Gap of an XYZ ferromagnet at its factorizing field on the anisotropic triangular lattice

Spins ½ sit on the anisotropic triangular lattice (each site has 4 slanted bonds and 2 horizontal bonds). H sums a term h over the bonds: P + (3/2)Q on slanted bonds and P + Q on horizontal bonds, where P projects on 2|↑↑⟩ − 3|↓↓⟩ and Q on the singlet. Bound the least nonzero level Δ in the limit of large tori.

All bounds are rounded outwards (lower ones down, upper ones up). The percentage width comes from the printed bounds.

In Pauli matrices, h = 5/8 − (63/104)XX′ − (15/104)YY′ − (1/8)ZZ′ − (5/52)(Z + Z′) on slanted bonds and h = 1/2 − (25/52)XX′ − (1/52)YY′ − (5/52)(Z + Z′) on horizontal bonds. The two uniform products of |↑⟩ ± (√6/3)|↓⟩ have zero energy, and overlap by 1/5 per site.

Upper bounds. Call one ground state's spin 0 and the orthogonal spin 1. Then h on slanted bonds gives 01 the energy 63/52 and 11 the energy 1/13, with amplitude −15/52 for 01 ↔ 10 and −√6/13 for 01 ↔ 11; h on horizontal bonds gives 01 the energy 25/26 and 11 the energy 1/13, with amplitude −1/26 for 01 ↔ 10 and −√6/13 for 01 ↔ 11. Waves of a few flips become orthogonal to both ground states on large tori. One flip spread evenly over all sites costs 4 × 12/13 + 2 × 12/13 = 72/13. The normalized uniform waves of one flip, two on slanted bonds and two on horizontal bonds have the matrix [[72/13,−4√3/13,−2√6/13], [−4√3/13,289/26,−15√2/26], [−2√6/13,−15√2/26,152/13]], whose lowest level gives Δ ≤ 5.455. Bloch waves of all configurations within 1, 2 moves of one flip (4, 21 per cell, 0.05 s) give 5.455, 5.450, and 98.1% of the best one's weight is on single flips. Allowing up to 5 moves gains nothing in the first 4 digits.

Lower bounds come from H² ≥ γH. In H², products of disjoint bonds are ≥ 0, and adjacent ones obey {h,h′} ≥ −c(h + h′), with c set by the worse parity sector of three spins:
horizontal then horizontal, on ↑↑↑, ↓↓↑, ↓↑↓, ↑↓↓: h + h′ = [[16,−12,0,−12], [−12,31,−13,0], [0,−13,26,−13], [−12,0,−13,31]]/26, {h,h′} = [[128,−252,312,−252], [−252,468,−403,313], [312,−403,338,−403], [−252,313,−403,468]]/676, c = 5/26
horizontal then slanted, on ↓↑↑, ↑↓↑, ↑↑↓, ↓↓↓: h + h′ = [[42,−26,0,−24], [−26,65,−39,0], [0,−39,55,−24], [−24,0,−24,72]]/52, {h,h′} = [[416,−715,795,−744], [−715,1014,−819,780], [795,−819,624,−900], [−744,780,−900,1296]]/1352, c = 0.2283 ≤ 0.229
slanted then slanted, on ↓↑↑, ↑↓↑, ↑↑↓, ↓↓↓: h + h′ = [[55,−39,0,−24], [−39,78,−39,0], [0,−39,55,−24], [−24,0,−24,72]]/52, {h,h′} = [[1248,−2145,2097,−1800], [−2145,3042,−2145,1872], [2097,−2145,1248,−1800], [−1800,1872,−1800,2592]]/2704, c = 0.2969 ≤ 0.297
Also h ≤ h² ≤ (3/2)h on slanted bonds and h² = h on horizontal bonds. So the weakest bonds, the slanted ones, are left with γ = 1 − 6 × 0.297 − 4 × 0.229 ≈ −1.7, which proves nothing.

Knabe's argument squares the star of bonds at each site, which counts each adjacent pair once and each h² twice. The star of 6 has gap ≥ 0.952. Then the weakest bonds, the slanted ones, are left with γ = 0.952 + 0.952 − 3/2, and Δ ≥ 0.404.
The triangles of bonds have gap 21/13. Square each instead, correct the count of h², and pay c for the adjacent pairs left over. Then the weakest bonds, the slanted ones, are left with γ = 2 × 21/13 − 3/2 − 4 × 0.297 − 2 × 0.229, and Δ ≥ 0.0847.

A semidefinite program instead splits H² − γH, sharing out its nearby products and each P and Q among clusters so that every cluster's operator is ≥ 0:
clusters added | shapes so far | unknown weights | Δ ≥ | seconds
three connected sites | 5 | 14 | 1.34 | 0.03
a site with its neighbours and all their mutual bonds | 6 | 43 | 5.28 | 0.3
all connected sets of 4 | 22 | 183 | 5.28 | 0.5
all connected sets of 5 | 77 | 1054 | 5.402 | 4
Without the products of disjoint bonds, the last row would give 2.49.

So 5.402 ≤ Δ ≤ 5.450, a width of 0.88% of the upper bound.